Band bottom of a tetragonal array of quantum dots with space group P4̄m2

A particle in the infinite continuum has H = −∇²/(4π²) + V. The cell is spanned by perpendicular vectors of lengths 1, 1 and 0.8. With centres in fractional coordinates, V = −3 in balls of radius 0.15 centred at (1/4, 1/2, 0.35), (1/2, 1/4, 0.65), (1/2, 3/4, 0.65) and (3/4, 1/2, 0.35); and V = 0 elsewhere. Bound its least energy E₀.

Bounds are rounded outwards (lower ones down, upper ones up), and each term in a sum's upper bound is rounded up. Percentage widths come from the printed numbers.

The balls fill f = 4×(4π/3)×0.15³/0.8 ≈ 0.070686 of the cell. So ⟨V⟩ ≈ −0.21206, its variance is σ² ≈ 0.5912, and −3 ≤ E₀ ≤ −0.212. Wave vectors are listed in the reciprocal basis, so exp(2πi G·r) is periodic for integers G = (h, j, l), and |G|² = h² + j² + 1.5625l². The ground state is periodic, and every wave but the constant has kinetic energy t = |G|² ≥ 1. Temple's bound fails, since 1 − 3 doesn't exceed ⟨V⟩. Capping all those t at 1 lowers H to 1 + V minus the projector on the constant. So E is a lower bound if 1 + V − E is positive, with harmonic mean at least 1. At E = −2.101 that mean is 1/(0.070686/0.101 + 0.929314/3.101) ≈ 1.0005.

The Fourier coefficients are V(G) = V f F S, where F = 3(sin x − x cos x)/x³ at x = 2π|G| × radius, and S is the mean of exp(−2πi G·r) over the centres. Let w sum |V(G)|² over a set of equivalent G, so that by Parseval the w total σ². Among the first shells, it vanishes for (1, 1, 0), (1, 1, 1) and (2, 0, 0). Off the constant, H ≥ t − 3, so by the Schur complement any E below −2 with Σ w/(t − 3 − E) ≤ ⟨V⟩ − E is a lower bound. Try E = −2.023, with F and w calculated from unrounded values:

G | count | t | x | F | S | w | w/(t − 0.977) ≤
(1, 0, 0) | 4 | 1 | 0.94 | 0.914 | −0.5 | 0.037562 | 1.6332
(0, 0, 1) | 2 | 1.5625 | 1.18 | 0.868 | −0.588 | 0.0234 | 0.0400
(1, 0, 1) | 8 | 2.5625 | 1.51 | 0.790 | 0.294 − 0.405i | 0.05615 | 0.0355
(2, 1, 0) | 8 | 5 | 2.11 | 0.621 | 0.5 | 0.03466 | 0.0087
(2, 0, 1) | 8 | 5.5625 | 2.22 | 0.586 | 0.809i | 0.08073 | 0.0177

The remaining 0.3587, or 61% of σ², has t ≥ 6.25 and adds at most 0.0681. The total, 1.8032, is under ⟨V⟩ − E ≥ 1.8109, so E₀ ≥ −2.023, which beats −2.101.

In real space, cut out a ball of radius 0.213 around each dot, with a free (Neumann) wall, which can only lower the energy. These don't overlap, and H ≥ 0 between them. At E = −1.191 the radial solution sin(qr)/r has q ≈ 8.451, no node, and u′/u ≈ −4.02 at r = 0.15. The outer solution, with decay rate 6.857 and no slope at the wall, has the lower value −4.03 there. Joined, they make a positive u with Hu ≥ Eu, so E₀ ≥ −1.191, which is better than −2.023.

Now keep all waves below t = Λ, and write [g] for a function's matrix in them. Schur's bound subtracts ([V²] − [V]²)/(Λ − 3 − E) from [V]. Capping the kinetic energy at Λ replaces [V] by [1/(Λ + V − E)]⁻¹ − Λ + E, since a positive g is at least [1/g]⁻¹. Either way, E is a lower bound if t plus that matrix has no eigenvalue below E.

waves | Λ | Ritz (upper) | Schur | capped | width/(⟨V⟩ − E₀) | time
1 | 1 | −0.21 | −2.29 | −2.11 | 905% | 15 ms
19 | 3.56 | −0.30 | −1.03 | −0.81 | 243% | 33 ms
47 | 6.25 | −0.34 | −0.60 | −0.53 | 91% | 40 ms
153 | 13 | −0.410 | −0.456 | −0.449 | 19% | 0.3 s
395 | 24.25 | −0.419 | −0.435 | −0.434 | 7.1% | 2.5 s
1011 | 45 | −0.4220 | −0.4277 | −0.4275 | 2.6% | 16 s

So −0.4275 ≤ E₀ ≤ −0.4220. The table's percentages take ⟨V⟩ − E₀ as 0.20994. From 153 waves on, the width falls about as Λ^−1.6. The Ritz state has kinetic energy 0.32, and 25% of its weight in the balls, which fill 7.1%.

Second-order perturbation theory has Σw/t ≈ 0.0376 + 0.0150 + 0.0219 + 0.0069 + 0.0145, plus at most 0.0574. Its energy, in [−0.366, −0.307], is provably too high.

At other strengths:

V scaled by | ⟨V⟩ | capped, one wave | E₀ from 395 waves
−1 | 0.212 | 0.053 | [0.1298, 0.1326]
0.25 | −0.053 | −0.137 | [−0.0622, −0.0616]
1 | −0.212 | −2.101 | [−0.434, −0.419]
4 | −0.848 | −11.077 | [−6.14, −5.84]